Ground-state phase diagram of the Blume–Capel model on the Kekulé-distorted honeycomb lattice

The infinite Kekulé-distorted honeycomb lattice has sites (0,−2), (2,−2), (−2,0), (2,0), (−2,2), (0,2), repeated with periods (7,0) and (0,7), with metric R² = x² + xy + y². Each site has a spin S = 0 or ±1, and H = Σ J SᵢSⱼ + Σ D Sᵢ², counting each pair once, with couplings labelled by symmetry class.

class | R² | example | pairs per site
1 | 4 | (2,0) to (0,2) | 1
2 | 9 | (2,0) to (5,0) | 1/2

Bound the ground-state energy per site, E₀, for all real J₁, J₂ and D.

With spatial averages Q = ⟨S²⟩ and C = ⟨SᵢSⱼ⟩, the energy per site is E = DQ + J₁C₁ + (1/2)J₂C₂. An inequality that holds in every state of a small cluster can be averaged over all the cluster's symmetry images. That makes it a linear constraint on these moments in any configuration, periodic or not. Below, a, b, c, … are the values on a cluster's sites, in order, and brackets give the classes of their pairs.

On the pair a (2,0), b (0,2) [in class 1], the integer N = a−b has ⟨N⟩ = 0 and ⟨N²⟩ = 2Q − 2C₁, so N(N−1) ≥ 0 gives L₁ = Q − C₁ ≥ 0.
On (2,0), (5,0) [in class 2], (a−b)(a−b−1) ≥ 0 gives L₂ = Q − C₂ ≥ 0.
On the sites of L₂, a² + b² + 2ab ≥ 0 in all 3² states, so L₃ = Q + C₂ ≥ 0.
On the sites of L₁, a² + b² + 2ab ≥ 0 in all 3² states, so L₄ = Q + C₁ ≥ 0.
On the 5-site cluster a (2,0), b (5,0), c (0,2), d (5,2), e (0,5), add these lines, whose means follow the arrows:
  3a² + 2(b² + c²) + d² → 8Q
  −2bd − 4ac → −6C₁
  2(ab + ce) → 4C₂
  de − ae → 0, in a further class 5, with R² = 19
Over 3⁵ states the least sum is 0, so L₅ = 4Q − 3C₁ + 2C₂ ≥ 0.
On the sites of L₅, add:
  3a² + 2(b² + c²) + e² → 8Q
  −2(ac + bd) → −4C₁
  4ab + 2ce → 6C₂
  de − ad → 0, in class 5
Over 3⁵ states the least sum is 0, so L₆ = 4Q − 2C₁ + 3C₂ ≥ 0.
On the sites of L₅, add:
  3a² + 2(b² + c²) + e² → 8Q
  2(ac + bd) → 4C₁
  −2ce − 4ab → −6C₂
  de − ad → 0, in class 5
Over 3⁵ states the least sum is 0, so L₇ = 4Q + 2C₁ − 3C₂ ≥ 0.
On the sites of L₅, add:
  3a² + 2(b² + c²) + d² → 8Q
  4ac + 2bd → 6C₁
  −2(ab + ce) → −4C₂
  de − ae → 0, in class 5
Over 3⁵ states the least sum is 0, so L₈ = 4Q + 3C₁ − 2C₂ ≥ 0.
On the sites of L₅, add:
  −bd − 2ac → −3C₁
  2ce + ab → 3C₂
  de − ae → 0, in class 5
Over 3⁵ states the least sum is −4, so L₉ = 4 − 3C₁ + 3C₂ ≥ 0.
On the sites of L₅, add:
  2ac + bd → 3C₁
  −ab − 2ce → −3C₂
  de − ae → 0, in class 5
Over 3⁵ states the least sum is −4, so L₁₀ = 4 + 3C₁ − 3C₂ ≥ 0.
On the sites of L₅, add:
  2(a² + c²) + b² + d² → 6Q
  −2bd − 4ac → −6C₁
  2ce + ab → 3C₂
  de − ae → 0, in class 5
Over 3⁵ states the least sum is −1, so L₁₁ = 1 + 6Q − 6C₁ + 3C₂ ≥ 0.
On the sites of L₅, add:
  2(a² + b²) + c² + e² → 6Q
  −ac − 2bd → −3C₁
  4ab + 2ce → 6C₂
  de − ad → 0, in class 5
Over 3⁵ states the least sum is −1, so L₁₂ = 1 + 6Q − 3C₁ + 6C₂ ≥ 0.
On the sites of L₅, add:
  2(a² + b²) + c² + e² → 6Q
  2bd + ac → 3C₁
  −2ce − 4ab → −6C₂
  de − ad → 0, in class 5
Over 3⁵ states the least sum is −1, so L₁₃ = 1 + 6Q + 3C₁ − 6C₂ ≥ 0.
On the sites of L₅, add:
  2(a² + c²) + b² + d² → 6Q
  4ac + 2bd → 6C₁
  −ab − 2ce → −3C₂
  de − ae → 0, in class 5
Over 3⁵ states the least sum is −1, so L₁₄ = 1 + 6Q + 6C₁ − 3C₂ ≥ 0.

These, with the obvious 1 − Q ≥ 0, enclose a polytope with 13 vertices. As E is linear, its least value at a vertex bounds E₀ from below.

vertex | k with Lₖ = 0 | Q | C₁ | C₂ | E
I | 1, 2 | 1 | 1 | 1 | (2J₁ + J₂ + 2D)/2
II | 3, 9, 12 | 1 | 1/3 | −1 | (2J₁ − 3J₂ + 6D)/6
III | 2, 10, 13 | 1 | −1/3 | 1 | (3J₂ + 6D − 2J₁)/6
IV | 3, 4 | 1 | −1 | −1 | (2D − 2J₁ − J₂)/2
V | 3, 6, 12 | 2/3 | 1/3 | −2/3 | (J₁ − J₂ + 2D)/3
VI | 2, 7, 13 | 2/3 | −1/3 | 2/3 | (J₂ + 2D − J₁)/3
VII | 1, 2, 3, 4, 5, 6, 7, 8 | 0 | 0 | 0 | 0
VIII | 1, 9, 11 | 1 | 1 | −1/3 | (6J₁ − J₂ + 6D)/6
IX | 4, 10, 14 | 1 | −1 | 1/3 | (J₂ + 6D − 6J₁)/6
X | 7, 8, 10, 13, 14 | 5/6 | −2/3 | 2/3 | (2J₂ + 5D − 4J₁)/6
XI | 1, 5, 11 | 2/3 | 2/3 | −1/3 | (4J₁ − J₂ + 4D)/6
XII | 4, 8, 14 | 2/3 | −2/3 | 1/3 | (J₂ + 4D − 4J₁)/6
XIII | 5, 6, 9, 11, 12 | 5/6 | 2/3 | −2/3 | (4J₁ − 2J₂ + 5D)/6

Periodic structures realize these:
I: S = +1 everywhere.
II: S = −1 where 2x − y ≡ 2, 3, 6 mod 7; otherwise S = +1 (6-site cell).
III: S = −1 where x ≡ 0 mod 7; otherwise S = +1 (6-site cell).
IV: S = −1 where x − y ≡ 2, 3 mod 7; otherwise S = +1 (6-site cell).
V: S = −1 where x ≡ 2 mod 7; S = +1 for 5; otherwise S = 0 (6-site cell).
VI: S = −1 where 2x − y ≡ 1, 6 mod 7; S = +1 for 3, 4; otherwise S = 0 (6-site cell).
VII: S = 0 everywhere.
VIII: S = −1 where y ≡ 0 mod 2; otherwise S = +1 (12-site cell).
IX: S = −1 where 2x + y ≡ 2, 5, 10, 11 mod 14; otherwise S = +1 (12-site cell).
X: S = 0 where 2x + y ≡ 3, 10 mod 14; S = −1 for 2, 5, 11; otherwise S = +1 (12-site cell).
XI: S = −1 where x − y ≡ 2, 4, 17, 19 mod 21; S = +1 for 3, 5, 9, 11; otherwise S = 0 (18-site cell).
XII: S = −1 where x − y ≡ 2, 5, 11, 17 mod 21; S = +1 for 3, 4, 9, 19; otherwise S = 0 (18-site cell).
XIII: S = 0 where x − y ≡ 3, 10, 19, 25 mod 35; S = +1 for 5, 9, 11, 24, 26, 30, 32; otherwise S = −1 (30-site cell).

As all 13 are realized, the bound is always exact. A realized vertex is a ground state wherever no adjacent vertex (in brackets) is lower, for example:
VII: 2J₁ + J₂ + 2D ≥ 0 (I), 2D ≥ 2J₁ + J₂ (IV), J₁ + 2D ≥ J₂ (V), J₂ + 2D ≥ J₁ (VI), 2J₂ + 5D ≥ 4J₁ (X), 4J₁ + 4D ≥ J₂ (XI), J₂ + 4D ≥ 4J₁ (XII), 4J₁ + 5D ≥ 2J₂ (XIII).
VIII: J₂ ≥ 0 (I), 2J₁ + J₂ ≤ 0 (II), J₁ + D ≤ 0 (XI), 2J₁ + J₂ + D ≤ 0 (XIII).
IX: 2J₁ + J₂ ≥ 0 (III), J₂ ≤ 0 (IV), 2J₁ + J₂ ≥ D (X), J₁ ≥ D (XII).
X: 2J₁ + J₂ + D ≥ 0 (III), 2J₁ ≥ D (VI), 4J₁ ≥ 2J₂ + 5D (VII), D ≥ 2J₁ + J₂ (IX), J₂ + D ≤ 0 (XII).
XI: J₂ ≥ 4J₁ + 4D (VII), J₁ + D ≥ 0 (VIII), D ≥ J₂ (XIII).
XII: 4J₁ ≥ J₂ + 4D (VII), D ≥ J₁ (IX), J₂ + D ≥ 0 (X).
XIII: D ≥ 2J₁ + J₂ (II), 2J₁ + D ≤ 0 (V), 2J₂ ≥ 4J₁ + 5D (VII), 2J₁ + J₂ + D ≥ 0 (VIII), J₂ ≥ D (XI).

The last table starts from the box in which each moment has its own range, and admits the Lₖ by cluster size. It counts the region's vertices and those that a structure realizes. The searches whose results were kept took 0.3 s.

inequalities | vertices | realized | relative volume
none | 8 | 2 | 3.21
up to 2 sites | 5 | 3 | 1.07
up to 5 sites | 13 | 13 | 1.00